A two-dimensional donor in a disc with a magnetic field: Temple and Lehmann bounds

In effective atomic units, H = ½(−i∇ + A)² − 2/r acts in the 2D continuum region r < 1, with ψ = 0 at r = 1. The vector potential A_φ = r describes a uniform field B = 2. States go as e^(imφ). Enclose E, the lowest level with m = 0. Levels are counted within that sector.

Bounds, including intermediate ones, are rounded outwards (lower ones down, upper ones up). Gaps and percentages come from the printed numbers.

If E < ρ ≤ E₂, the second level, then (H − E)(H − ρ) ≥ 0. That gives Temple's E ≥ ⟨H⟩ − variance/(ρ − ⟨H⟩) whenever ⟨H⟩ < ρ. Here ½(m/r + A_φ)² = ½r². The term ½r² is at least 0. Removing the wall at r = 1 lowers every level, to the Coulomb level n = 3/2, so E₂ ≥ −2²/(2·1.5²) ≥ −0.8889. A share 0.72 of the kinetic energy holds −2/r above its level n = 1/2, −8/0.72. The other 0.28 sees the empty cavity, whose second level exceeds 15.23, so E₂ ≥ 0.28·15.23 − 8/0.72 ≥ −6.847. Rounding down, take ρ = −1.

Put r = x and write the radial function as f(x). On 0 < x < 1,
  Hf = [−x f″ − f′ − (4 − x³)f]/(2x).
The measure is x dx, and f needs f(1) = 0. In two dimensions ⟨H²⟩ diverges without the cusp f′(0) = −4f(0), so that is imposed too. The first three basis functions are
  f₁ = 1 − 4x + 3x²,  Hf₁ = 2 − 6x + ½x² − 2x³ + (3/2)x⁴
  f₂ = x² − x³,  Hf₂ = −2 + (5/2)x + 2x² + ½x⁴ − ½x⁵
  f₃ = x³ − x⁴,  Hf₃ = −(9/2)x + 6x² + 2x³ + ½x⁵ − ½x⁶
i, j | ⟨fᵢ, fⱼ⟩ | ⟨fᵢ, Hfⱼ⟩ | ⟨Hfᵢ, Hfⱼ⟩
1, 1 | 1/30 | 403/1680 | 1753/560
1, 2 | −1/84 | −173/1680 | −170899/110880
2, 2 | 1/168 | 163/5040 | 51061/55440
1, 3 | −1/120 | −79/1008 | −94349/55440
2, 3 | 1/252 | 41/1386 | 61007/60060
3, 3 | 1/360 | 113/3960 | 97189/80080

Alone, f₁ has ⟨H⟩ = 403/56 ≈ 7.2, which isn't below −1, so it gives no lower bound.
The 2×2 secular equation 240ε² − 229ε − 12049 = 0 has roots −6.6244 and 7.5787 (rounded up), so E ≤ −6.6244. Lehmann's vector, which maximizes the Temple bound, is near
  f = 3f₁ + 7f₂ = 3 − 12x + 16x² − 7x³,
  Hf = −8 − ½x + (31/2)x² − 6x³ + 8x⁴ − (7/2)x⁵,
with ⟨H⟩ = −1465/231 ≈ −6.342 and variance 53.253. Subtracting 53.253/5.342 ≈ 9.97 gives E ≥ −16.32.
The 3×3 secular equation ε³ − 34.8208ε² − 96.5244ε + 1874.14 ≈ 0 has roots −7.8537, 6.6183 and 36.057 (rounded up), so E ≤ −7.8537. Lehmann's vector is near
  f = 6f₁ + 23f₂ − 10f₃ = 6 − 24x + 41x² − 33x³ + 10x⁴,
  Hf = −34 + (133/2)x − 11x² − 32x³ + (41/2)x⁴ − (33/2)x⁵ + 5x⁶,
with ⟨H⟩ = −20293/2598 ≈ −7.8110 and variance 2.699. Subtracting 2.699/6.811 ≈ 0.3963 gives E ≥ −8.208.

More polynomials close the gap, which is given relative to Δ = E₂ − E ≈ 14.5:
functions | Ritz upper | Temple with Ritz's vector | Lehmann lower | gap/Δ | seconds
1 | 7.2 | no bound | no bound | – | 0.001
2 | −6.6 | −18.4 | −16.0 | 0.65 | 0.003
3 | −7.85 | −8.35 | −8.17 | 0.022 | 0.004
4 | −7.883 | −7.906 | −7.898 | 0.0010 | 0.005
6 | −7.884373 | −7.884397 | −7.884386 | 9.0e-7 | 0.009
8 | −7.8843737856 | −7.8843737945 | −7.8843737900 | 3.0e-10 | 0.01

The lower bound that each floor gives, with three functions (the last is min Hψ/ψ for a polynomial with one node):
floor | ρ | Lehmann
free atom | −0.8889 | −8.160
shared kinetic energy | −6.847 | −10.106
local energy | 6.6 | −7.910
At ρ = −1, raising the lower bound from −8.17 to −7.8843737900 closes 89% of the 3-function gap.

Local-energy bounds on the same level as the outer wall moves:
outer wall's r | lower | upper
0.7 | −7.362 | −7.361
0.9 | −7.812 | −7.811
1 | −7.885 | −7.884
1.3 | −7.947 | −7.946